Bounds from closed walks for the Hubbard model on a chain with four-rings and five sites per cell at n = 1

Spin-½ electrons move on an infinite one-dimensional lattice with sites A, B, C, D and E in each cell. Each cell's bonds, with the far end's cell offset in brackets, are of two types:
  α: A–B, A–E, B–D, D–E, with t = 1
  β: B–C, C–E, B–C(1), E–C(1), with t = 2
Coordination numbers are 2 for A and D, and 4 for B, C and E.

  H = −Σ_bonds t T_ij + Σ_sites U d_i,

with T_ij = Σ_σ (c†_iσ c_jσ + h.c.), n_i = n_i↑ + n_i↓ and d_i = n_i↑ n_i↓. Here U = 4. There is n = 1 electron per site, and e is the ground-state energy per site. What do closed walks prove about e and ⟨d⟩?

Bounds are rounded outwards (lower ones down, upper ones up). Gaps come from the printed bounds, as does the percentage after “at least”, which is rounded down.

The Langer–Mattis bound. The lattice is bipartite, with A, C and D on one side and B and E on the other, so averaging over particle–hole conjugation makes every ⟨n_iσ⟩ = ½. Then b_iσ = (2n_i,−σ − 1)c_iσ has {b, b†} = 1 and ⟨{c, b†}⟩ = 0, so c and b obey Pauli's principle as two orbitals would. Since d = (c†b + b†c)/4 + n_σ/2, H is quadratic in them apart from U/4 per site, and a level ε of the hopping matrix gives the block [[ε, 0.5], [0.5, 0]] for each spin. Filling the negative levels gives
  e ≥ 1 − avg √(ε² + 1),
where avg is the mean over that matrix's spectrum. The Fermi sea in a staggered magnetic field ±Δ has ⟨d_i⟩ = ¼ − m_i², m_i being its staggered shift of ⟨n_i↑⟩. With |U|m² ≥ 2Δm − Δ²/|U|,
  e ≤ 1 + Δ²/4 − avg √(ε² + Δ²).

At wave number k the levels solve ε⁵ − (20 + 16 cos k)ε³ = 0. Let w count the walks of j steps to each site, weighted by the product of their t. Then Σw², averaged over the start, is M_2j = avg ε^2j.
  From A (and likewise D), by j:
    1: 1 on B, E. Σw² = 2.
    2: 4 on C, C(1); 2 on A, D. Σw² = 40.
    3: 20 on B, E; 8 on B(−1), E(−1), B(1), E(1). Σw² = 1056.
    4: 112 on C, C(1); 40 on A, D; 32 on C(−1), C(2); 16 on A(−1), D(−1), A(1), D(1). Σw² = 31360.
    5: 528 on B, E; 320 on B(−1), E(−1), B(1), E(1); 64 on B(−2), E(−2), B(2), E(2). Σw² = 983552.
    6: 3392 on C, C(1); 1536 on C(−1), C(2); 1056 on A, D; 640 on A(−1), D(−1), A(1), D(1); 256 on C(−2), C(3); 128 on A(−2), D(−2), A(2), D(2). Σw² = 31795200.
  From B (and likewise E), by j:
    1: 2 on C, C(1); 1 on A, D. Σw² = 10.
    2: 10 on B, E; 4 on B(−1), E(−1), B(1), E(1). Σw² = 264.
    3: 56 on C, C(1); 20 on A, D; 16 on C(−1), C(2); 8 on A(−1), D(−1), A(1), D(1). Σw² = 7840.
    4: 264 on B, E; 160 on B(−1), E(−1), B(1), E(1); 32 on B(−2), E(−2), B(2), E(2). Σw² = 245888.
    5: 1696 on C, C(1); 768 on C(−1), C(2); 528 on A, D; 320 on A(−1), D(−1), A(1), D(1); 128 on C(−2), C(3); 64 on A(−2), D(−2), A(2), D(2). Σw² = 7948800.
    6: 7840 on B, E; 5568 on B(−1), E(−1), B(1), E(1); 1920 on B(−2), E(−2), B(2), E(2); 256 on B(−3), E(−3), B(3), E(3). Σw² = 261949440.
  From C, by j:
    1: 2 on B(−1), E(−1), B, E. Σw² = 16.
    2: 16 on C; 8 on C(−1), C(1); 4 on A(−1), D(−1), A, D. Σw² = 448.
    3: 56 on B(−1), E(−1), B, E; 16 on B(−2), E(−2), B(1), E(1). Σw² = 13568.
    4: 448 on C; 288 on C(−1), C(1); 112 on A(−1), D(−1), A, D; 64 on C(−2), C(2); 32 on A(−2), D(−2), A(1), D(1). Σw² = 429056.
    5: 1696 on B(−1), E(−1), B, E; 768 on B(−2), E(−2), B(1), E(1); 128 on B(−3), E(−3), B(2), E(2). Σw² = 13930496.
    6: 13568 on C; 9856 on C(−1), C(1); 3584 on C(−2), C(2); 3392 on A(−1), D(−1), A, D; 1536 on A(−2), D(−2), A(1), D(1); 512 on C(−3), C(3); 256 on A(−3), D(−3), A(2), D(2). Σw² = 460308480.
So M_2 = (2 × 2 + 2 × 10 + 16)/5 = 8, M_4 = (2 × 40 + 2 × 264 + 448)/5 = 211.2, M_6 = (2 × 1056 + 2 × 7840 + 13568)/5 = 6272, M_8 = (2 × 31360 + 2 × 245888 + 429056)/5 = 196710.4, M_10 = 6359040 and M_12 = 209559552.

In x = ε², the square root has negative even derivatives and positive odd ones. So Gauss's quadrature overestimates its mean, and Radau's, with an extra node at x = 0, underestimates it.
  One Gauss node, at M_2: e ≥ 1 − √(8 + 1) ≥ −2.0000.
  One Radau node, at M_4/M_2 = 26.4 with weight M_2²/M_4 = 10/33, and Δ = 1.6: 1 + 0.64 − (23/33) × 1.6 − (10/33)√(26.4 + 2.56) gives e ≤ −1.1058.
More nodes are zeros of the orthogonal polynomials P_(j+1) = εP_j − a_j P_(j−1), with a_j = 8, 18.4, 544/115, 5308/391, 119600/22559, 1222844/86255. Each sum is of weight × square root, and its bound is certified from unrounded values.
  Gauss, to M_6: 115x² − 3580x + 4352 = 0 at 1.267228 and 29.863207; 0.764555 × 1.505732 + 0.235445 × 5.555466 ≈ 2.459222, so e ≥ −1.4593.
  Radau, to M_8, Δ = 1.5: 17x² − 760x + 6736 = 0 at 12.18344 and 32.52244; 0.63040 × 1.50000 + 0.19766 × 3.79914 + 0.17194 × 5.89682 ≈ 2.71044, so e ≤ −1.1479.
  Gauss, to M_10: 1327x³ − 66360x² + 744816x − 266240 = 0 at 0.36953, 16.27221 and 33.36579; 0.68041 × 1.17027 + 0.17052 × 4.15598 + 0.14907 × 5.86223 ≈ 2.37882, so e ≥ −1.3789.
  Radau, to M_12, Δ = 1.49: 65x³ − 4172x² + 77680x − 378176 = 0 at 7.60977, 22.31892 and 34.25592; 0.60866 × 1.49000 + 0.14747 × 3.13526 + 0.12366 × 4.95369 + 0.12021 × 6.03954 ≈ 2.70785, so e ≤ −1.1528.
Walks of 16 steps give −1.3597 ≤ e ≤ −1.1534, and of 24 steps give −1.3542 ≤ e ≤ −1.1535, and of 32 steps give −1.3540 ≤ e ≤ −1.1535, in <0.1 s. By Radau's rule the lower formula is at most −1.3539.

Anderson's bound instead spreads one cell of H − μN over equivalent terms of an operator h on the sites A0 B0 C0 D0 E0 C1, numbered from 1, and takes its lowest level over all particle numbers. Sites are named by position, so B1 is site B of cell 1. The best weights, at μ = 2, round to
  h = −4(T_12 + T_15 + T_24 + T_45)/4 − 8(T_23 + T_26 + T_35 + T_56)/4 + 8(d_1 + d_4)/2 + 8(d_2 + d_5)/2 + 4(d_3 + d_6)/2 − 4(n_1 + n_4)/2 − 4(n_2 + n_5)/2 − 2(n_3 + n_6)/2.
With 0, 1, 2, … electrons the lowest levels are about 0.00, −6.11, −11.67, −13.51, −15.11, −16.20, −16.832, −16.20, −15.11, −13.51, −11.67, −6.11, 0.00. The proved minimum gives e ≥ [−16.8319 + 2 × 5]/5 ≥ −1.3664.
Below, U varies, and the best bounds' gap is relative to |upper bound|.
U | Langer–Mattis | cluster | upper bound | gap
1 | −1.6054 | −1.6685 | −1.5467 | 3.8%
2 | −1.5151 | −1.5586 | −1.4030 | 8.0%
4 | −1.3540 | −1.3664 | −1.1535 | 17%
8 | −1.0980 | −1.0715 | −0.8035 | 33%
16 | −0.7689 | −0.7147 | −0.4678 | 53%
The cluster is better at U = 8 and 16. At large U the two formulas tend to −16/|U| and −8/|U|.

At U = 4, a matrix-product state of bond dimension 100 improves the upper bound to −1.2091, so at least 27% of the gap between the two 32-step bounds lies on the upper side. Thus −1.3540 ≤ e ≤ −1.2091. The lower bound comes from walks of 32 steps, by a separate certificate that is not shown. Since e is concave in U with slope ⟨d⟩, the chord to U = 16 gives ⟨d⟩ ≥ (−0.7147 + 1.2091)/12 ≥ 0.041, and that to U = 0 gives ⟨d⟩ ≤ (−1.2091 + 1.7154)/4 ≤ 0.127. The bound −1.7154 at U = 0 is from the same Gauss rule. Uncertified, the 32-step lower bound's slope is 0.075, and the best trial state has 0.099.